Delsarte–Yudin bounds for 125 particles on the sphere S³ with the logarithmic repulsion −ln r

N = 125 classical particles lie on the unit sphere in ℝ⁴, and r is the chord between two. The energy E sums −ln r over all 7750 pairs, and E₀ is its minimum.

Bounds are rounded outwards (lower ones down, upper ones up). Gaps come from the printed bounds.

With t = x·y = 1 − r²/2, a pair has f(t) = −½ ln(2 − 2t). The zonal polynomials of S³ are P₁ = t, P₂ = (4t² − 1)/3, P₃ = 2t³ − t, P₄ = (16t⁴ − 12t² + 1)/5, P₅ = (16t⁵ − 16t³ + 3t)/3, P₆ = (64t⁶ − 80t⁴ + 24t² − 1)/7, P₇ = 16t⁷ − 24t⁵ + 10t³ − t, … By the addition theorem, each structure factor S_k = 1 + (2/125) Σ_pairs P_k(t) is a sum of squares. For h = Σ c_k P_k,
E = 7812.5 c₀ − 62.5 h(1) + Σ_pairs (f − h) + 62.5 Σ_(k≥1) c_k S_k,
so E₀ ≥ 7812.5 c₀ − 62.5 h(1) if h ≤ f and c₁, c₂, … ≥ 0.

Where should h touch f? The uniform moments are ⟨t^j⟩ = 0, 1/4, 0, 1/8, 0, 5/64, 0, 7/128, 0, … If S₁ to S_m vanished, a particle's 124 partners would have Σ t^j = 125⟨t^j⟩ − 1 = −1, 121/4, −1, 117/8, −1, 561/64, −1, 747/128, −1, … up to j = m. Rule m, the Gauss or Radau quadrature for these sums, puts w partners at each root t of a polynomial. As f's derivatives are nonnegative, its Hermite interpolant there is an h ≤ f. Each has c_k ≥ 0, and proves E₀ ≥ 62.5 Σ w f. The last column is the rule's own 1 + Σ w P_(m+1)(t), which no real configuration can make negative. The table skips some m, and its entries are calculated from the unrounded t and w.
m | polynomial | t (w) | f(t) | lower bound | S_(m+1)
1 | 124t + 1 | −0.008 (124) | −0.3506 | −2718 | −40
2 | (t + 1)(164t − 39) | −1 (24.63), 0.238 (99.37) | −0.6931, −0.2108 | −2377 | −45
3 | 160t² + 4t − 39 | −0.506 (61.44), 0.481 (62.56) | −0.5514, −0.01829 | −2190 | −23
4 | (t + 1)(234t² − 70t − 39) | −1 (8.73), −0.285 (68.58), 0.584 (46.69) | −0.6931, −0.4720, 0.09239 | −2131.7 | −25
7 | 304t⁴ + 32t³ − 216t² − 12t + 17 | −0.815 (16.55), −0.329 (43.64), 0.273 (44.65), 0.766 (19.16) | −0.6445, −0.4887, −0.1874, 0.3787 | −2069.50 | −10
9 | 1120t⁵ + 240t⁴ − 1024t³ − 144t² + 174t + 9 | −0.873 (9.61), −0.526 (29.12), −0.050 (39.77), 0.432 (31.86), 0.804 (13.64) | −0.6604, −0.5580, −0.3712, −0.06394, 0.4677 | −2063.25 | −5.5
10 | (t + 1)(10560t⁵ − 1040t⁴ − 8800t³ + 624t² + 1320t − 39) | −1 (1.2), −0.789 (14.58), −0.421 (30.62), 0.029 (36.61), 0.468 (28.35), 0.810 (12.64) | −0.6931, −0.6373, −0.5222, −0.3317, −0.03070, 0.4851 | −2062.550 | −2.9
11 | 2176t⁶ + 1344t⁵ − 2160t⁴ − 1120t³ + 480t² + 168t − 13 | −0.925 (4.57), −0.701 (16.59), −0.353 (29.44), 0.067 (34.18), 0.481 (26.87), 0.812 (12.34) | −0.6739, −0.6122, −0.4976, −0.3120, −0.01829, 0.4900 | −2062.396 | 4.2
At m = 12, the rule has a root outside (−1, 1). Rule 11 has S₁₃ = 9.8, S₁₄ = −3.4, S₁₅ = −4.6, S₁₆ = 2.7, S₁₇ = 0.18.

For an explicit h of degree 7, round the nodes to −0.8, −0.8, −0.35, −0.35, 0.25, 0.25, 0.75, 0.75 (doubled where h is tangent). Calculated unrounded and shown to 6 decimals, f's divided differences are
order 0: −0.640467, −0.640467, −0.496626, −0.496626, −0.202733, −0.202733, 0.346574, 0.346574
order 1: 0.277778, 0.319647, 0.37037, 0.489822, 0.666667, 1.098612, 2
order 2: 0.093042, 0.112719, 0.199086, 0.294741, 0.863891, 1.802775
order 3: 0.043727, 0.082255, 0.159424, 0.51741, 1.877768
order 4: 0.036693, 0.073495, 0.325442, 1.23669
order 5: 0.035049, 0.162546, 0.828408
order 6: 0.082256, 0.429588
order 7: 0.224085
h = −0.640467 + 0.277778(t + 0.8) + 0.093042(t + 0.8)² + 0.043727(t + 0.8)²(t + 0.35) + 0.036693(t + 0.8)²(t + 0.35)² + 0.035049(t + 0.8)²(t + 0.35)²(t − 0.25) + 0.082256(t + 0.8)²(t + 0.35)²(t − 0.25)² + 0.224085(t + 0.8)²(t + 0.35)²(t − 0.25)²(t − 0.75)
= −0.347134 + 0.500861t + 0.264503t² + 0.158897t³ + 0.00593t⁴ + 0.058743t⁵ + 0.317545t⁶ + 0.224085t⁷
= −0.255458 + 0.647685 P₁ + 0.335677 P₂ + 0.206857 P₃ + 0.125894 P₄ + 0.074038 P₅ + 0.034732 P₆ + 0.014005 P₇.
Here f − h = (t + 0.8)²(t + 0.35)²(t − 0.25)²(t − 0.75)² f⁽⁸⁾(ξ)/40320 ≥ 0, h(1) = 1.18343 and E₀ ≥ −2069.8.

Rule 11 violates S₁₄ ≥ 0. Linear programs go further, with h ≤ f proved in interval arithmetic.
degree | k > 11 held at S_k ≈ 0 | nearest shells t (w) with w ≥ 0.01, uncertified | lower bound | next S_k ≤ −0.002 (k ≤ 32) | seconds
14 | 14 | 0.072 (33.64), 0.483 (26.69), 0.813 (12.32) | −2062.387 | S₁₅ = −7.2 | 0.04
15 | 14, 15 | 0.107 (28.98), 0.488 (25.81), 0.813 (12.23) | −2062.354 | S₁₆ = −5.2 | 0.04
16 | 14, 15, 16 | 0.173 (20.03), 0.496 (24.43), 0.814 (12.13) | −2062.323 | S₁₇ = −4.8 | 0.05
17 | 14, 15, 16, 17 | 0.268 (13.99), 0.508 (21.92), 0.814 (12.01) | −2062.294 | S₁₈ = −2.8 | 0.05
32 | 14, 15, 16, 17, 18, 19, 22, 23, 27, 28, 29 | 0.347 (13.41), 0.523 (18.28), 0.815 (11.92) | −2062.275 | – | 0.1

The best of 846 numerical descents has, numerically, 64 kinds of site, with t from −1 to 0.870. Its verified energy gives −2062.275 ≤ E₀ ≤ −2062.053. Random positions average −1937.5, so the correlation energy (the amount that the upper bound saves) is 124.6. Relative to the correlation energy, the gap is 526% at degree 1, 253% at 2, 103% at 3, 56% at 4, 6.0% at 7, 0.96% at 9, 0.40% at 10, 0.28% at 11, 0.27% at 14, 0.24% at 15, 0.22% at 16, 0.19% at 17 and 0.18% at 32.

Of the remaining gap of 0.222, Σ (f − h) supplies 44.4% (all shares are uncertified, and from unrounded values). Here the trial's pairs are assigned to the relaxed optimum's nearest shell in t, for the first 7 of 12:
r | partners, relaxed | partners, trial | share of gap
0.609 | 11.9 | 12.21 | 41.2%
0.977 | 18.3 | 19.42 | 2.8%
1.143 | 13.4 | 12.91 | 0.2%
1.367 | 17.5 | 11.39 | under 0.1%
1.430 | 13.5 | 19.3 | under 0.1%
1.580 | 10.9 | 12.22 | under 0.1%
1.693 | 15.4 | 10.24 | under 0.1%
The S_k supply 55.6%, with 18.4% from those that the next table leaves out. Forbidding P_k at degree 32 adds the last column to the relative gap. A 0 means zero within the solvers' tolerance.
k | c_k | relaxed S_k | trial S_k | share of gap | loss
1 | 0.657 | 0 | 0 | 0% | 1900%
2 | 0.354 | 0 | 2.6×10⁻⁵ | 0.3% | 437%
9 | 0.0125 | 0 | 0.013 | 4.7% | 2.2%
10 | 0.00495 | 0 | 0.13 | 18.2% | 0.43%
11 | 0.00125 | 0 | 0.30 | 10.7% | 0.048%
12 | 0 | 7.4 | 7.1 | 0% | 0
13 | 0 | 2.0 | 1.4 | 0% | 0
14 | 0.000382 | 0 | 0.31 | 3.3% | 0.046%

No slack term can exceed the gap, so a ground state has every r ≥ 0.24 (by interval bounds on the last f − h; the trial's least is 0.511) and S₁ ≤ 0.222/(62.5c₁) ≤ 0.0055, or |Σx| ≤ 0.83.